Young-diagram inequalities for an SU(3) strip with three sites and one hexagon per cell

For each n ∈ ℤ, the sites aₙ, bₙ and cₙ have three states (colours), P swaps two sites, and

H = Σₙ [−2 P(aₙ, bₙ) + P(aₙ, cₙ) + P(cₙ, aₙ₊₂) + P(bₙ, bₙ₊₁)].

Bound the ground-state energy per cell, e, in exact rationals.

Bounds and percentage ranges are rounded outwards (lower ends down, upper ends up), but values after ≈ are rounded to the nearest. The gap and percentages come from the printed bounds.

Averaged over n, let x = ⟨P(aₙ, bₙ)⟩, y = ⟨P(aₙ, cₙ) + P(cₙ, aₙ₊₂)⟩/2 and z = ⟨P(bₙ, bₙ₊₁)⟩, so that e = −2x + 2y + z. A block here is two groups of sites, with one coupling inside each and one between them. The sum P(A) of all swaps in a group equals Σ(column − row) over the boxes of its Young diagram, which has at most three rows and is written by row lengths. The swaps across are P(A; B) = P(A ∪ B) − P(A) − P(B), and α⊗β → γ gives the diagrams of A, B and A ∪ B. A block's lowest level, averaged over its images under the lattice's symmetries, is a linear inequality on the means, and a linear program combines these.

Single bonds give x ≤ 1, y ≥ −1 and z ≥ −1, so e ≥ −2 − 2 − 1 = −5. Such blocks of three, four, five or six gain nothing in x, y and z alone.

Bring in the uncoupled p = ⟨P(aₙ, aₙ₊₂)⟩, which must cancel in the end:
- P(a₁, c₁, c₃; a₃) is least for [21]⊗[1] → [211], at −2 − 0 = −2, so 2y + p ≥ −2.
- 2P(a₁, a₃; c₁) − P(a₁, a₃) is least for [11]⊗[1] → [111], at 2(−3 + 1) − (−1) = −3, tied with [2]⊗[1] → [21], so 4y − p ≥ −3.
Then e = −2x + (1/3)(2y + p) + (1/3)(4y − p) + z ≥ −2 − 2/3 − 1 − 1 = −14/3 ≈ −4.6667. An optimal point is x = 1, y = −5/6, z = −1, p = −1/3.

Bring in the uncoupled q = ⟨P(cₙ, cₙ₊₂)⟩, which must cancel in the end:
- P(a₁, c₃; c₁, a₃) is least for [11]⊗[2] → [211], at −2 + 1 − 1 = −2, tied with [2]⊗[11] → [211] and [2]⊗[2] → [22], so 2y + p + q ≥ −2.
- 2P(c₁, c₃; a₃) − P(c₁, c₃) is least for [11]⊗[1] → [111], at 2(−3 + 1) − (−1) = −3, tied with [2]⊗[1] → [21], so 4y − q ≥ −3.
Then e = −2x + (1/5)(4y − p) + (1/5)(2y + p + q) + (1/5)(4y − q) + z ≥ −2 − 3/5 − 2/5 − 3/5 − 1 = −23/5 = −4.6. An optimal point is x = 1, y = −4/5, z = −1, p = −1/5, q = −1/5.

All two-group blocks of up to six among nine consecutive sites (ordered a₁, b₁, c₁, a₂, …), with 18 unknowns, stay at −23/5. The uncoupled p and q were picked with hindsight, by trying subsets of the means in this program's certificate.

From above, take products of antisymmetrized blocks. A swap is −1 inside one, and between blocks its mean is the chance of equal colours. Periods of 1, 2, 3 and 4 cells were searched.
- Single sites, repeated every two cells: give colour 1 to a₁, b₁, c₂ and colour 2 to c₁, a₂, b₂. Then x = 1, y = 0 and z = 0, so e ≤ −2.
- Pairs, repeated every three cells: antisymmetrize c₁a₃ in colours {1, 2}, a₂c₂ in colours {1, 2} and b₂b₃ in colours {1, 2}; give colour 3 to a₁, b₁, c₃. Then x = (1 + 2×1/2)/3 = 2/3, y = (4×0 − 2×1)/6 = −1/3 and z = (2×0 − 1)/3 = −1/3, so e ≤ −7/3 ≈ −2.3333.
- Up to three sites: nothing lower was found.

Numerically, weighted clusters of 9 sites certify e ≥ −3.871 (0.6 s for the best cluster tried), and a matrix-product state of bond dimension 32 certifies e ≤ −3.334 (8 s). The gap between the rational bounds −23/5 and −7/3 is 2.27, about 62% of the best upper bound's depth below the infinite-temperature energy of 1/3. By the numerical bounds, the rational lower bound's own error is 32 to 56% of that gap.

The matrix-product state has x = 0.843, y = −0.578, z = −0.493, p = 0.136 and q = 0.099 (uncertified). Its excess over −23/5, which includes its own error, is the sum of each inequality's slack times its multiplier:

inequality | slack | multiplier | product
x ≤ 1 | 0.157 | 2 | 0.314
4y − p ≥ −3 | 0.552 | 1/5 | 0.110
2y + p + q ≥ −2 | 1.079 | 1/5 | 0.216
4y − q ≥ −3 | 0.589 | 1/5 | 0.118
z ≥ −1 | 0.507 | 1 | 0.507

These products, from the rounded means, add up to 1.265.